Testing eight moments of three qubits

X, Y, Z are Pauli matrices. Does any state have these means?
  (a) ⟨X₂Z₃⟩ = 0.4, ⟨Y₂Y₃⟩ = 0.3, ⟨Z₁X₂⟩ = −0.3, ⟨Z₂X₃⟩ = 0.5, ⟨X₁X₂X₃⟩ = 0.7, ⟨X₁Z₂Z₃⟩ = −0.5, ⟨Y₁X₂Y₃⟩ = 0.6, ⟨Y₁Y₂Z₃⟩ = 0.3
  (b) ⟨X₂Z₃⟩ = 0.8, ⟨Y₂Y₃⟩ = 0.7, ⟨Z₁X₂⟩ = −0.4, ⟨Z₂X₃⟩ = 0.6, ⟨X₁X₂X₃⟩ = 0.1, ⟨X₁Z₂Z₃⟩ = 0.1, ⟨Y₁X₂Y₃⟩ = 0.3, ⟨Y₁Y₂Z₃⟩ = −0.7
  (c) ⟨X₂Z₃⟩ = −0.8, ⟨Y₂Y₃⟩ = −0.8, ⟨Z₁X₂⟩ = −0.4, ⟨Z₂X₃⟩ = 0.8, ⟨X₁X₂X₃⟩ = 0.2, ⟨X₁Z₂Z₃⟩ = 0, ⟨Y₁X₂Y₃⟩ = −0.4, ⟨Y₁Y₂Z₃⟩ = 0.4
  (d) ⟨X₂Z₃⟩ = 0.7, ⟨Y₂Y₃⟩ = 0.3, ⟨Z₁X₂⟩ = 0.7, ⟨Z₂X₃⟩ = 0.5, ⟨X₁X₂X₃⟩ = 0.3, ⟨X₁Z₂Z₃⟩ = 0.3, ⟨Y₁X₂Y₃⟩ = −0.5, ⟨Y₁Y₂Z₃⟩ = 0.5

(a) For A = x₁·X₁ + x₂·iY₁X₂ + x₃·X₂X₃ + x₄·Z₂Z₃ + x₅·iY₃ with real x, every state has ⟨A†A⟩ = xᵀMx ≥ 0. Here Mᵢⱼ is the real part of ⟨Oᵢ†Oⱼ⟩, for the operators O in A:
  M₁₁ = 1; M₁₂ = −⟨Z₁X₂⟩; M₁₃ = ⟨X₁X₂X₃⟩; M₁₄ = ⟨X₁Z₂Z₃⟩; M₁₅ = 0
  M₂₂ = 1; M₂₃ = 0; M₂₄ = −⟨Y₁Y₂Z₃⟩; M₂₅ = ⟨Y₁X₂Y₃⟩
  M₃₃ = 1; M₃₄ = −⟨Y₂Y₃⟩; M₃₅ = −⟨X₂Z₃⟩
  M₄₄ = 1; M₄₅ = ⟨Z₂X₃⟩
  M₅₅ = 1
With the given numbers, M = [[1, 0.3, 0.7, −0.5, 0], [0.3, 1, 0, −0.3, 0.6], [0.7, 0, 1, −0.3, −0.4], [−0.5, −0.3, −0.3, 1, 0.5], [0, 0.6, −0.4, 0.5, 1]]. No principal 2 × 2 minor is negative. Completing squares,
  10xᵀMx = (1/10)(10x₁ + 3x₂ + 7x₃ − 5x₄)² + (1/10)(6x₂ − 4x₃ + 5x₄ + 10x₅)² + (1/20)(−9x₂ + 5x₃ + 10x₄)² + (1/100)(17x₂ + 15x₃)² − (36/25)x₂².

The squared forms are independent, so a negative coefficient makes xᵀMx negative for some x, and no state has these means. For example, A = 2X₁ + 2iY₁X₂ − 2X₂X₃ + 2Z₂Z₃ − 3iY₃ demands 25 − 8⟨Z₁X₂⟩ − 8⟨X₁X₂X₃⟩ + 8⟨X₁Z₂Z₃⟩ − 8⟨Y₁Y₂Z₃⟩ − 12⟨Y₁X₂Y₃⟩ + 8⟨Y₂Y₃⟩ − 12⟨X₂Z₃⟩ − 12⟨Z₂X₃⟩ ≥ 0, but 25 − 8·(−0.3) − 8·0.7 + 8·(−0.5) − 8·0.3 − 12·0.6 + 8·0.3 − 12·0.4 − 12·0.5 = −0.2.

(b) With the given numbers, M = [[1, 0.4, 0.1, 0.1, 0], [0.4, 1, 0, 0.7, 0.3], [0.1, 0, 1, −0.7, −0.8], [0.1, 0.7, −0.7, 1, 0.6], [0, 0.3, −0.8, 0.6, 1]]. Completing squares,
  10xᵀMx = (1/10)(10x₁ + 4x₂ + x₃ + x₄)² + (1/10)(3x₂ − 8x₃ + 6x₄ + 10x₅)² + (1/350)(20x₂ + 35x₃ − 23x₄)² + (2/73325)(535x₂ + 419x₄)² − (1215/838)x₂².

No state has these means: A = 2iY₁X₂ − 2X₂X₃ − 2Z₂Z₃ − iY₃ demands 13 + 8⟨Y₁Y₂Z₃⟩ − 4⟨Y₁X₂Y₃⟩ − 8⟨Y₂Y₃⟩ − 4⟨X₂Z₃⟩ + 4⟨Z₂X₃⟩ ≥ 0, but 13 + 8·(−0.7) − 4·0.3 − 8·0.7 − 4·0.8 + 4·0.6 = −0.2.

(c) With the given numbers, M = [[1, 0.4, 0.2, 0, 0], [0.4, 1, 0, −0.4, −0.4], [0.2, 0, 1, 0.8, 0.8], [0, −0.4, 0.8, 1, 0.8], [0, −0.4, 0.8, 0.8, 1]]. Completing squares,
  5xᵀMx = (1/5)(5x₁ + 2x₂ + x₃)² + (1/5)(−2x₂ + 4x₃ + 5x₄ + 4x₅)² + (1/10)(3x₂ + 4x₃ + 2x₅)² + (1/10)(5x₂ − 2x₅)² + x₅².

No square has a negative coefficient, which proves nothing by itself. But the means are those of 3|↑↑↑⟩ + |↑↑↓⟩ − 2|↑↓↑⟩ + 2|↑↓↓⟩ − |↓↓↑⟩ + |↓↓↓⟩ (with Z = 1 on ↑), of squared norm 20.

(d) With the given numbers, M = [[1, −0.7, 0.3, 0.3, 0], [−0.7, 1, 0, −0.5, −0.5], [0.3, 0, 1, −0.3, −0.7], [0.3, −0.5, −0.3, 1, 0.5], [0, −0.5, −0.7, 0.5, 1]]. Completing squares,
  10xᵀMx = (1/10)(10x₁ − 7x₂ + 3x₃ + 3x₄)² + (1/10)(−5x₂ − 7x₃ + 5x₄ + 10x₅)² + (1/65)(13x₂ − 7x₃ − 2x₄)² + (2/455)(28x₃ − 5x₄)² + (45/7)x₄².

The means pass, and are those of 2|↑↑↑⟩ + |↑↑↓⟩ + 2|↑↓↑⟩ − |↓↑↓⟩ − |↓↓↑⟩ + 3|↓↓↓⟩, of squared norm 20.